(s + p)⊗t₁ᵤ pseudo-Jahn–Teller model: bounds on ⟨σz⟩

A level |s⟩ (σz = −1) and three degenerate levels |i⟩ (σz = +1) are mixed by three degenerate vibrations aᵢ. Their number of quanta, N = Σaᵢ†aᵢ, has no cut-off, and in units of one quantum
H = N + 1.5σz + 0.8Σᵢ(|s⟩⟨i| + |i⟩⟨s|)(aᵢ + aᵢ†).
Enclose ⟨σz⟩ in the lowest of the states that H connects to |s⟩ with no quanta.

Bounds are rounded outwards (lower ones down, upper ones up), and pivots are rounded down. Widths come from the printed numbers.

Rotations and reflections leave one state for each N: (Σaᵢ†²)ʲ on the starting state for N = 2j, and Σaᵢ†|i⟩⟨s| on that for N = 2j+1. Raising an |s⟩ state gives Σaᵢaᵢ† = N + 3 as the squared norm, and lowering it gives N. In this chain d(n) = ⟨n|H|n⟩ and β(n) = ⟨n−1|H|n⟩², counting sites from 0.
d(2j) = 2j − 1.5, β(2j) = 0.64(2j).
d(2j+1) = (2j+1) + 1.5 = 2j + 2.5, β(2j+1) = 0.64(2j+3).
Thus d = −1.5, 2.5, 0.5, 4.5, 2.5, 6.5, 4.5, 8.5, … and β = 0, 1.92, 1.28, 3.2, 2.56, 4.48, 3.84, 5.76, ….

The lowest state is a trial state for H + εσz, whose lowest level therefore obeys E(ε) ≤ E(0) + ε⟨σz⟩. So E(0) is needed from above, and E(±ε) from below. The state ψ = (200, −72, 42, −13, 5, −1) has Σψ² = 47143 and Σdψ² = −60000 + 12960 + 882 + 760.5 + 62.5 + 6.5 = −45328.5, and the links subtract 2(14400√1.92 + 3024√1.28 + 546√3.2 + 65√2.56 + 5√4.48) ≥ 48931.5, so ⟨H⟩ ≤ (−45328.5 − 48931.5)/47143 ≤ −1.9994. Its own value of σz, (−40000 + 5184 − 1764 + 169 − 25 + 1)/47143 ≈ −0.773, is no bound.

For ε = 0.05, d(2j) = 2j − 1.55 and d(2j+1) = 2j + 2.55. For any weight q > 0, a link can lower the energy by at most qψ(n)² + (β/q)ψ(n−1)², by a completed square. So H ≥ diag R, with R(n) = d(n) − q(n) − β(n+1)/q(n+1) and q(0) = 0. The weights q(2j) = 0.8(2j) and q(2j+1) = 0.8(2j+3) give
R(2j) = 2j − 1.55 − 0.8(2j) − 0.8 = 0.4j − 2.35,
R(2j+1) = 2j + 2.55 − 0.8(2j+3) − 0.8 = 0.4j − 0.65.
Beyond site 5, R(n) ≥ R(6) = −1.15 ≥ x = −2.0385, so there the pivots of H − x, eliminated inwards by p(n) = d(n) − x − β(n+1)/p(n+1), are at least q(n). From q(6) = 4.8, rounding down:
p(5): 8.5885 − 3.84/4.8 → 7.7885
p(4): 4.4885 − 4.48/7.7885 → 3.9132
p(3): 6.5885 − 2.56/3.9132 → 5.9343
p(2): 2.4885 − 3.2/5.9343 → 1.9492
p(1): 4.5885 − 1.28/1.9492 → 3.9318
p(0): 0.4885 − 1.92/3.9318 → 0.0001
All are positive, so E(0.05) ≥ −2.0385.

For ε = −0.05, d(2j) = 2j − 1.45 and d(2j+1) = 2j + 2.45. The same q gives R(2j) = 0.4j − 2.25 and R(2j+1) = 0.4j − 0.75. Beyond site 5, R(n) ≥ R(6) = −1.05 ≥ x = −1.9613, and from q(6) = 4.8:
p(5): 8.4113 − 3.84/4.8 → 7.6113
p(4): 4.5113 − 4.48/7.6113 → 3.9227
p(3): 6.4113 − 2.56/3.9227 → 5.7586
p(2): 2.5113 − 3.2/5.7586 → 1.9556
p(1): 4.4113 − 1.28/1.9556 → 3.7567
p(0): 0.5113 − 1.92/3.7567 → 0.0002
So E(−0.05) ≥ −1.9613.

Hence ⟨σz⟩ ≥ (−2.0385 + 1.9994)/0.05 = −0.782 and ⟨σz⟩ ≤ (−1.9994 + 1.9613)/0.05 = −0.762. With more digits in the energies:
last site kept | ε | lower | upper | width/range of σz
2 | ±0.1 | −1.05 | −0.49 | 0.28
2 | ±0.01 | −3.43 | 1.89 | 2.7
2 | ±0.001 | −27.4 | 25.8 | 27
5 | ±0.1 | −0.782 | −0.762 | 0.010
5 | ±0.01 | −0.7765 | −0.7684 | 0.0041
5 | ±0.001 | −0.804 | −0.741 | 0.032
9 | ±0.1 | −0.782 | −0.763 | 0.0095
9 | ±0.01 | −0.7734 | −0.7715 | 9.5e-4
9 | ±0.001 | −0.77253 | −0.77234 | 9.5e-5

The curvature −E″(0) ≈ 0.18 adds about 0.18|ε| to the width at small ε, while errors in the energies are divided by |ε|. From the row with last site 9 and ε = ±0.001, −0.77253 ≤ ⟨σz⟩ ≤ −0.77234.